Blume–Capel model on the triangular lattice, with J₁, J₂ and D

The infinite triangular lattice consists of the integer points (x, y), with metric R² = x² + xy + y². Each site has a spin S = 0 or ±1, and H = Σ J SᵢSⱼ + Σ D Sᵢ², counting each pair once, with couplings labelled by symmetry class.

class | R² | example | pairs per site
1 | 1 | (0,0) to (1,0) | 3
2 | 3 | (0,0) to (1,1) | 3

Bound the ground-state energy per site, E₀, for (J₁, J₂, D) = (4, −1, 6), (−3, 3, 1), (3, 1, 5), (2, 1, 1), (−3, 1, 1) and (1, −1, 1).

With spatial averages Q = ⟨S²⟩ and C = ⟨SᵢSⱼ⟩, the energy per site is E = 3J₁C₁ + 3J₂C₂ + DQ. An inequality that holds in every state of a small cluster can be averaged over all the cluster's symmetry images. That makes it a linear constraint on these moments in any configuration, periodic or not. Below, a, b, c, … are the values on a cluster's sites, in order, and brackets give the classes of their pairs. Each step adds a constraint that the last optimum violates, and minimizes E again. The steps were picked from a wider search, with the final certificate known.

For (4, −1, 6), E = 6Q + 12C₁ − 3C₂. Term by term, E ≥ −15 at the moments (Q, C₁, C₂) = (0, −1, 1).
On the pair a (0,0), b (1,1) [in class 2], the integer N = a−b has ⟨N⟩ = 0 and ⟨N²⟩ = 2Q − 2C₂, so N(N−1) ≥ 0 gives L₁ = Q − C₂ ≥ 0. It was −1 at the last optimum; now linear programming gives E ≥ −12 at (0, −1, 0).
On (0,0), (1,0) [in class 1], a² + b² + 2ab ≥ 0 in all 3² states, so L₂ = Q + C₁ ≥ 0. It was −1; now E ≥ −9 at (1, −1, 1).
On the equilateral triangle a (0,0), b (1,0), c (0,1) [all pairs in class 1], a² + b² + c² + 2ab + 2ac + 2bc ≥ 0 in all 3³ states, so L₃ = Q + 2C₁ ≥ 0. It was −1; now E ≥ −3 at (1, −1/2, 1).
On the sites of L₃, ab + ac + bc ≥ −1 in all 3³ states, so L₄ = 1 + 3C₁ ≥ 0. It was −1/2; now E ≥ −2 at (2/3, −1/3, 2/3).
The certificate is E + 2 = 3L₁ + 3L₃ + 2L₄, in which no term is negative. From above, a search of periodic cells suggests S = −1 where x − y ≡ 0 mod 3; S = +1 for 2; otherwise S = 0 (3-site √3×√3 cell). Per cell SᵢSⱼ sums to −3 over 9 and 6 over 9 pairs, which matches the optimum, so E₀ = −2.
Relative to the ordering energy (a uniformly random configuration’s energy minus this one’s), 4 + 2 = 6, the gap went 217%, 167%, 117%, 17%, 0, and dropping one constraint reopens it to 17% (L₁), 17% (L₃) or 17% (L₄). For general couplings the multipliers are −3J₂ on L₁, 3J₂ + D on L₃ and (3J₁ − 6J₂ − 2D)/3 on L₄. Varying D alone, the proof holds for 3 ≤ D ≤ 9. Below 3 the structure is beaten by S = −1 where x − y ≡ 0 mod 3; otherwise S = +1 (3-site √3×√3 cell), with moments (1, −1/3, 1). Above 9 it is beaten by S = 0 everywhere, with moments (0, 0, 0).

For (−3, 3, 1), E = Q − 9C₁ + 9C₂. With L₁ to L₄, E ≥ −18 at (0, 1, −1).
On the sites of L₂, (a−b)(a−b−1) ≥ 0 gives L₅ = Q − C₁ ≥ 0. It was −1; now E ≥ −17 at (1, 1, −1).
On (0,0), (1,0), (1,1) [ab, bc in class 1; ac in 2], (2b−a−c)(2b−a−c−1) ≥ 0 gives L₆ = 3Q − 4C₁ + C₂ ≥ 0. It was −2; now E ≥ −25/2 at (1, 1/2, −1).
On (2,0), (0,1), (1,2) [all pairs in class 2], ab + ac + bc ≥ −1 in all 3³ states, so L₇ = 1 + 3C₂ ≥ 0. It was −2; now E ≥ −8 at (1, 2/3, −1/3).
On the sites of L₆, −ab + ac − bc ≥ −1 in all 3³ states, so L₈ = 1 − 2C₁ + C₂ ≥ 0. It was −2/3; now E ≥ −49/9 at (5/9, 1/3, −1/3).
On the sites of L₆, a² + 2b² + c² − 3ab + 2ac − 3bc ≥ 0 in all 3³ states, so L₉ = 2Q − 3C₁ + C₂ ≥ 0. It was −2/9; now E ≥ −16/3 at (2/3, 1/3, −1/3).
On the centred triangle a (1,−1), b (−1,0), c (0,0), d (0,1) [ac, bc, cd in 1; ab, ad, bd in 2], a² + b² + d² + 2ab − ac + 2ad − bc + 2bd − cd ≥ 0 in all 3⁴ states, so L₁₀ = Q − C₁ + 2C₂ ≥ 0. It was −1/3; now E ≥ −5 at (1, 1/3, −1/3).
The certificate is E + 5 = 3L₈ + 3L₁₀ + 2(1 − Q). Take S = −1 where y ≡ 0, 1 mod 4; otherwise S = +1 (4-site cell). Per cell SᵢSⱼ sums to 4 over 12 and −4 over 12 pairs, which matches the optimum, so E₀ = −5.
Relative to the ordering energy, 2/3 + 5 = 17/3, the gap went 229%, 212%, 132%, 53%, 7.8%, 5.9%, 0, and dropping one constraint reopens it to 21% (L₈) or 5.9% (L₁₀). The simpler choice of S = 0 everywhere has moments (0, 0, 0), so the certificate's nonzero terms are L₈ = 1 and 1 − Q = 1, and it lies 3·1 + 2·1 = 5 above the lower bound.

For (3, 1, 5), E = 5Q + 9C₁ + 3C₂. With L₁ to L₁₀, E ≥ −7/9 at (4/9, −2/9, −1/3).
On the sites of L₇, a² + b² + c² + 2ab + 2ac + 2bc ≥ 0 in all 3³ states, so L₁₁ = Q + 2C₂ ≥ 0. It was −2/9; now E ≥ −2/3 at (2/3, −1/3, −1/3).
On the rhombus a (0,0), b (1,0), c (0,1), d (1,1), add these lines, whose means follow the arrows:
  2(b² + c²) + a² + d² → 6Q
  4bc + 3(ab + ac + bd + cd) → 16C₁
  2ad → 2C₂
Over 3⁴ states the least sum is 0, so L₁₂ = 3Q + 8C₁ + C₂ ≥ 0. It was −1; now E ≥ 0 at (0, 0, 0).
The certificate is E = (15/16)L₁₁ + (9/8)L₁₂ + (11/16)Q. Take S = 0 everywhere. Per cell SᵢSⱼ sums to 0 over 3 and 0 over 3 pairs, which matches the optimum, so E₀ = 0.
Relative to the ordering energy, 10/3, the gap went 23%, 20%, 0, and dropping one constraint reopens it to 20% (L₁₂). Dropping just L₁₁ costs nothing. As C₁ = −(1/16)L₁₁ + (1/8)L₁₂ − (5/16)Q, any configuration within ε of E₀ has −(5/11)ε ≤ C₁ ≤ (1/9)ε.

For (2, 1, 1), E = Q + 6C₁ + 3C₂. With L₁ to L₁₂, E ≥ −2 at (1, −1/3, −1/3).
The certificate is E + 2 = (3/4)L₇ + (3/4)L₁₂ + (5/4)(1 − Q). Take S = −1 where y ≡ 0 mod 2; otherwise S = +1 (2-site cell). Per cell SᵢSⱼ sums to −2 over 6 and −2 over 6 pairs, which matches the optimum, so E₀ = −2.
Relative to the ordering energy, 2/3 + 2 = 8/3, dropping one constraint reopens the gap to 14% (L₇) or 13% (L₁₂). For general couplings the multipliers are (8J₂ − J₁)/8 on L₇, 3J₁/8 on L₁₂ and (9J₁ − 8D)/8 on (1 − Q). Varying D alone, the proof holds for D ≤ 9/4.

For (−3, 1, 1), E = Q − 9C₁ + 3C₂. With L₁ to L₁₂, E ≥ −5 at (1, 1, 1).
The certificate is E + 5 = L₁ + 4L₈ + (1 − C₁). Take S = +1 everywhere. Per cell SᵢSⱼ sums to 3 over 3 and 3 over 3 pairs, which matches the optimum, so E₀ = −5.
As C₂ = 1 + L₈ − 2(1 − C₁), and C₂ ≤ 1 always, any configuration within ε of E₀ has 1 − 2ε ≤ C₂ ≤ 1.

For (1, −1, 1), E = Q + 3C₁ − 3C₂. With L₁ to L₁₂, E ≥ −3 at (1, −1/3, 1).
The certificate is E + 3 = L₁ + L₄ + 2(1 − C₂). Take S = −1 where x − y ≡ 0 mod 3; otherwise S = +1 (3-site √3×√3 cell). Per cell SᵢSⱼ sums to −3 over 9 and 9 over 9 pairs, which matches the optimum, so E₀ = −3.
Relative to the ordering energy, 2/3 + 3 = 11/3, dropping one constraint reopens the gap to 9.1% (L₁) or 14% (L₄). The simpler choice of S = 0 everywhere has moments (0, 0, 0), so the certificate's nonzero terms are L₄ = 1 and 1 − C₂ = 1, and it lies 1 + 2·1 = 3 above the lower bound.

The searches whose results were kept took 0.3 s.